Onsager's bound for Cf³⁸⁺

In atomic units and in the continuum, 60 electrons around a fixed charge 98 have H = Σ (pᵢ²/2 − 98/rᵢ) + Σ 1/rᵢⱼ, with 1770 pairs. Bound the lowest energy E.

Final and intermediate bounds are rounded outwards (lower ones down, upper ones up), with their coefficients rounded in the safe direction. Gaps and percentages come from the printed numbers.

1. Bare shells. The repulsion is positive and can be dropped. The levels −4802/n², with 2n² places each, fill as 2, 8, 18, 32, so E ≥ −4802·(2 + 8/4 + 18/9 + 32/16) ≥ −38420.

2. Screened shells. Let v = δ/(e^(δr) − 1). Lowering the centrifugal 1/r² to v² + δv makes −98v solvable (Eckart), with levels −(98/n − nδ/2)²/2 for all ℓ < n. Once n²δ ≥ 196 a level counts as 0, which is higher. Their filled sum is at least
S = −(98 − δ/2)² − 4(49 − δ)² − 9(98/3 − 3δ/2)² − 16(49/2 − 2δ)² = −38416 + 2940δ − 177δ²/2.
A cloud with potential Q(1/r − v) turns p²/2 − 98/r into Q/98 of the screened operator plus 1 − Q/98 of the bare one, and each is filled separately.

3. Onsager's inequality. The kernel (1 − e^(−μr))/r < 1/r is positive definite, and completing its square about a potential u(r)/r with u(0) = 0 gives Σ 1/rᵢⱼ ≥ Σ u(rᵢ)/rᵢ − ½∫(u′² + u″²/μ²)dr − 30μ. For u = Q(1 − rv) the integral term is Q²(δ + δ³/(5μ²))(15 − π²)/36, and (15 − π²)/36 < 1/7. The best μ/δ is near (Q²/525)^(1/3). Here and below, the rows show the best Q from a scan of integers, and a few others.
Q = 30, μ = 1.2δ: E ≥ (15/49)S − (34/49)·38420 − (900/7 + 900/(35·1.2²) + 60·1.2/2)δ ≥ −38420 + 717.5δ − 27.10δ², at least −33680 for δ = 13.
Q = 45, μ = 1.6δ: E ≥ (45/98)S − (53/98)·38420 − (2025/7 + 2025/(35·1.6²) + 60·1.6/2)δ ≥ −38420 + 990.1δ − 40.64δ², at least −32400 for δ = 12.
Q = 60, μ = 1.9δ: E ≥ (30/49)S − (19/49)·38420 − (3600/7 + 3600/(35·1.9²) + 60·1.9/2)δ ≥ −38420 + 1200δ − 54.19δ², at least −31780 for δ = 11.
Q = 69, μ = 2.1δ: E ≥ (69/98)S − (29/98)·38420 − (4761/7 + 4761/(35·2.1²) + 60·2.1/2)δ ≥ −38420 + 1296δ − 62.32δ², at least −31700 for δ = 10.

4. A trial state. For this bound, take the filling 1s² 2p⁶ 2s² 3d¹⁰ 3s² 3p⁶ 4f¹⁴ 4s² 4p⁶ 4d¹⁰, which needn't be the atom's own. Average over determinants and drop exchange. By Newton's theorem each pair repels by at most ⟨1/r⟩ of its later member, so each subshell sees a point charge Z* and can be hydrogenic. Within a nodeless one there is a further factor 1 − C(4n, 2n)/16ⁿ, at most 5/8 for 1s, 0.73 for 2p, 0.78 for 3d and 0.81 for 4f. Some combination of hydrogenic 3d and 4d is orthogonal to the 3d already chosen, and serves as 4d with energy at most −Z*²/32; likewise for 2s, 3s, 3p, 4s and 4p.
1s²: Z* = 98 − 5/16 = 97.6875, energy −2·97.6875²/2 ≤ −9542
2p⁶: Z* = 98 − 2 − 2.5·0.73 = 94.175, energy −6·94.175²/8 ≤ −6651
2s²: Z* = 98 − 8 − 0.5 = 89.5, energy −2·89.5²/8 ≤ −2002
3d¹⁰: Z* = 98 − 10 − 4.5·0.78 = 84.49, energy −10·84.49²/18 ≤ −3965
3s²: Z* = 98 − 20 − 0.5 = 77.5, energy −2·77.5²/18 ≤ −667
3p⁶: Z* = 98 − 22 − 2.5 = 73.5, energy −6·73.5²/18 ≤ −1800
4f¹⁴: Z* = 98 − 28 − 6.5·0.81 = 64.735, energy −14·64.735²/32 ≤ −1833
4s²: Z* = 98 − 42 − 0.5 = 55.5, energy −2·55.5²/32 ≤ −192
4p⁶: Z* = 98 − 44 − 2.5 = 51.5, energy −6·51.5²/32 ≤ −497
4d¹⁰: Z* = 98 − 50 − 4.5 = 43.5, energy −10·43.5²/32 ≤ −591
The sum gives E ≤ −27740.

Result: −31700 ≤ E ≤ −27740. Relative to the trial state's total binding, 27740, the gaps are 38.5% (no repulsion) and 14.3% (Onsager). Screening with Q = 69 closes 62.9% of the first gap.

Uncertified slack: at Q = 69 and δ = 10 the true one-particle levels are 1s² −4466, 2s² −891, 2p⁶ −885, 3s² −267, 3p⁶ −261, 3d¹⁰ −250, 4s² −89, 4p⁶ −85, 4d¹⁰ −77, 4f¹⁴ −63. They sum to about −22964, against (69/98)S − (29/98)·38420 ≈ −23948, so step 2 loses 984. A numerical mean field with exchange gives −29109, which is 1369 below the trial bound. That leaves 1607 of the gap 3960 to Onsager's step and that estimate's own error.

Second case. Onsager's bound for Nh⁵³⁺. 60 electrons around a fixed charge 113 have H = Σ (pᵢ²/2 − 113/rᵢ) + Σ 1/rᵢⱼ, with 1770 pairs.

1. Bare shells. The levels −12769/(2n²), with 2n² places each, fill as 2, 8, 18, 32, so E ≥ −(12769/2)·(2 + 8/4 + 18/9 + 32/16) ≥ −51080.

2. Screened shells. Their filled sum is at least
S = −(113 − δ/2)² − 4(113/2 − δ)² − 9(113/3 − 3δ/2)² − 16(113/4 − 2δ)² = −51076 + 3390δ − 177δ²/2.

3. Onsager's inequality. The kernel (1 − e^(−μr))/r < 1/r is positive definite, and completing its square about a potential u(r)/r with u(0) = 0 gives Σ 1/rᵢⱼ ≥ Σ u(rᵢ)/rᵢ − ½∫(u′² + u″²/μ²)dr − 30μ. The best μ/δ is near (Q²/525)^(1/3).
Q = 30, μ = 1.2δ: E ≥ (30/113)S − (83/113)·51080 − (900/7 + 900/(35·1.2²) + 60·1.2/2)δ ≥ −51080 + 717.5δ − 23.50δ², at least −45610 for δ = 15.
Q = 45, μ = 1.6δ: E ≥ (45/113)S − (68/113)·51080 − (2025/7 + 2025/(35·1.6²) + 60·1.6/2)δ ≥ −51080 + 990.1δ − 35.25δ², at least −44130 for δ = 14.
Q = 60, μ = 1.9δ: E ≥ (60/113)S − (53/113)·51080 − (3600/7 + 3600/(35·1.9²) + 60·1.9/2)δ ≥ −51080 + 1200δ − 47.00δ², at least −43430 for δ = 13.
Q = 69, μ = 2.1δ: E ≥ (69/113)S − (44/113)·51080 − (4761/7 + 4761/(35·2.1²) + 60·2.1/2)δ ≥ −51080 + 1296δ − 54.04δ², at least −43310 for δ = 12.

4. A trial state.
1s²: Z* = 113 − 5/16 = 112.6875, energy −2·112.6875²/2 ≤ −12698
2p⁶: Z* = 113 − 2 − 2.5·0.73 = 109.175, energy −6·109.175²/8 ≤ −8939
2s²: Z* = 113 − 8 − 0.5 = 104.5, energy −2·104.5²/8 ≤ −2730
3d¹⁰: Z* = 113 − 10 − 4.5·0.78 = 99.49, energy −10·99.49²/18 ≤ −5499
3s²: Z* = 113 − 20 − 0.5 = 92.5, energy −2·92.5²/18 ≤ −950
3p⁶: Z* = 113 − 22 − 2.5 = 88.5, energy −6·88.5²/18 ≤ −2610
4f¹⁴: Z* = 113 − 28 − 6.5·0.81 = 79.735, energy −14·79.735²/32 ≤ −2781
4s²: Z* = 113 − 42 − 0.5 = 70.5, energy −2·70.5²/32 ≤ −310
4p⁶: Z* = 113 − 44 − 2.5 = 66.5, energy −6·66.5²/32 ≤ −829
4d¹⁰: Z* = 113 − 50 − 4.5 = 58.5, energy −10·58.5²/32 ≤ −1069
The sum is −38415, and rounding up, E ≤ −38410.

Result: −43310 ≤ E ≤ −38410. Relative to the trial state's total binding, 38410, the gaps are 33.0% (no repulsion) and 12.8% (Onsager). Screening with Q = 69 closes 61.3% of the first gap.

Uncertified slack: at Q = 69 and δ = 12 the true one-particle levels are 1s² −5982, 2s² −1226, 2p⁶ −1219, 3s² −392, 3p⁶ −386, 3d¹⁰ −372, 4s² −150, 4p⁶ −145, 4d¹⁰ −135, 4f¹⁴ −118. They sum to about −32722, against (69/113)S − (44/113)·51080 ≈ −34019, so step 2 loses 1297. A numerical mean field with exchange gives −40134, which is 1724 below the trial bound. That leaves 1879 of the gap 4900 to Onsager's step and that estimate's own error.